Order of two Bloch levels at Γ in a hexagonal lattice with plane group p6mm

A particle in the infinite continuum has H = −∇² + V, with

V = 0.2 C₁
C₁ = cos x + cos y + cos(x − y)

The coordinates are the phases bᵢ·r of the cell's reciprocal basis, so ∇² = ∂x² + ∂x∂y + ∂y², with energies in units of ħ²b₁²/2m. Reciprocal vectors G = (h, j) have integer entries, and |G|² = h² + hj + j².

At Bloch vector k = (0, 0), sector A is even under (x, y) → (−x + y, y), and odd under (−x, −x + y). Sector B is even under (x − y, −y), and odd under (−x + y, y). Bound their lowest levels, E_A and E_B, and Δ = E_B − E_A.

Bounds and percentage ranges are rounded outwards (lower limits down, upper ones up). Percentages, and bounds on Δ for this V, come from the printed numbers.

Term by term V ≥ −(0.2×3) = −0.6, and subdividing the cell proves V ≥ v = −0.301.

Sector A has symmetrized waves of kinetic energy 1, 4, 7, …, of which four are needed.

function | kinetic energy t | mean square
f₁ = sin x − sin y − sin(x − y) | 1 | 3/2
f₂ = sin 2x − sin 2y − sin(2x − 2y) | 4 | 3/2
f₃ = sin(3x − 2y) − sin(3x − y) + sin(2x − 3y) − sin(2x + y) − sin(x − 3y) + sin(x + 2y) | 7 | 3
f₄ = sin 3x − sin 3y − sin(3x − 3y) | 9 | 3/2

C₁f₁ = −f₁ + (1/2) f₂
Vf₁ = −0.2 f₁ + 0.1 f₂
C₁f₂ = (1/2) f₁ − (1/2) f₃ + (1/2) f₄
Vf₂ = 0.1 f₁ − 0.1 f₃ + 0.1 f₄

So f₁ has energy θ = 1 − 0.2 = 0.8, and squared couplings (after normalization) w₂ = 0.1² = 0.01. Orthogonal to f₁ and f₂, H ≥ t + v ≥ 7 − 0.301 = 6.699. So E = 0.7968 is a lower bound if the Schur complement of H − E on f₁ and f₂ is nonnegative. Each other function lowers that by at most the product of its couplings over t + v − E, which leaves 3/2 × [[a, b], [b, c]], with
a = 0.0032
c = 3.2032 − 0.02/5.9022 − 0.01/7.9022 ≥ 3.19854
b = 0.1
As a > 0 and ac ≥ b², E_A ≥ 0.7968. From above, f₁ + u f₂ has energy (0.8 + 0.2 u + 4 u²)/(1 + u²), and u = −0.031 gives E_A ≤ 0.7969.

Sector B starts at t = 1, 3, 3, …, of which five are needed.

function | t | mean square
g₁ = sin x + sin(x − y) | 1 | 1
g₂ = sin(2x − y) | 3 | 1/2
g₃ = sin(x − 2y) + sin(x + y) | 3 | 1
g₄ = sin 2x + sin(2x − 2y) | 4 | 1
g₅ = sin(3x − 2y) + sin(3x − y) | 7 | 1

C₁g₁ = (1/2) g₁ + g₂ + (1/2) g₃ + (1/2) g₄
Vg₁ = 0.1 g₁ + 0.2 g₂ + 0.1 g₃ + 0.1 g₄
C₁g₂ = (1/2) g₁ + (1/2) g₄ + (1/2) g₅
Vg₂ = 0.1 g₁ + 0.1 g₄ + 0.1 g₅

Here θ = 1 + 0.1 = 1.1, and w₂ = 0.2²/2 = 0.02, w₃ = 0.1² = 0.01 and w₄ = 0.1² = 0.01. Keeping g₁ and g₂, with E = 1.0803 below 3 − 0.301:
a = 0.0197 − 0.01/1.6187 − 0.01/2.6187 ≥ 0.0097
c = 0.95985 − 0.01/2.6187 − 0.01/5.6187 ≥ 0.95425
|b| = |0.1 − 0.01/2.6187| ≤ 0.09619
As a > 0 and ac ≥ b², E_B ≥ 1.0803. From above, g₁ + u g₂ has energy (1.1 + 0.2 u + 1.5 u²)/(1 + 0.5 u²), and u = −0.1 gives E_B ≤ 1.0896.

So far 0.2834 ≤ Δ ≤ 0.2928, which already puts A lower. Now let P project on a sector's n functions of least kinetic energy, listed above or not. Ritz's upper bound ignores the rest. Schur's lower bound keeps the couplings to them, but lowers V to −0.301 among them. Aronszajn's lowers W = V + 0.301 ≥ 0 to WP(PWP)⁻¹PW, and also bounds the second level, which Temple's inequality needs.

sector | n | Ritz (upper) | Schur | Aronszajn | Temple | (upper − best lower)/splitting | time
A | 1 | 0.8000 | 0.7965 | 0.7966 | 0.7966 | 1.2% | 3 ms
A | 3 | 0.7968749 | 0.7968736 | 0.7968737 | 0.7968719 | 0.00042% | 3 ms
A | 7 | 0.79687374 | 0.79687373 | 0.79687373 | 0.79687373 | 3.5×10⁻⁶% | 3 ms
B | 1 | 1.100 | 1.077 | 1.078 | 1.074 | 7.7% | 3 ms
B | 3 | 1.0844 | 1.0815 | 1.0816 | 1.0805 | 0.98% | 3 ms
B | 7 | 1.08186478 | 1.08186389 | 1.08186390 | 1.08186122 | 0.00031% | 3 ms

Hence 0.28499016 ≤ Δ ≤ 0.28499105, and A is lower. Among all the levels at this k (uncertified), E_A is band 2 and E_B is shared by bands 5 and 6.

First-order perturbation theory gives Δ = 0.3. Second order gives 0.8 − 0.01/3 ≈ 0.7966667 for A, which is provably too low, by about 0.073% of |Δ|. For B it gives 1.1 − 0.03/2 − 0.01/3 ≈ 1.0816667, which is provably too low, by 0.069% to 0.070% of |Δ|.

With λV in place of V, the two unrounded second-order sums predict Δ ≈ 0.3 λ − 0.015 λ².

λ | predicted | certified Δ
−1 | −0.315 | [−0.315, −0.314]
0.25 | 0.0741 | [0.0740, 0.0741]
0.5 | 0.146 | [0.146, 0.147]
1 | 0.285 | [0.284, 0.285]
2 | 0.540 | [0.540, 0.541]
4 | 0.960 | [0.969, 0.970]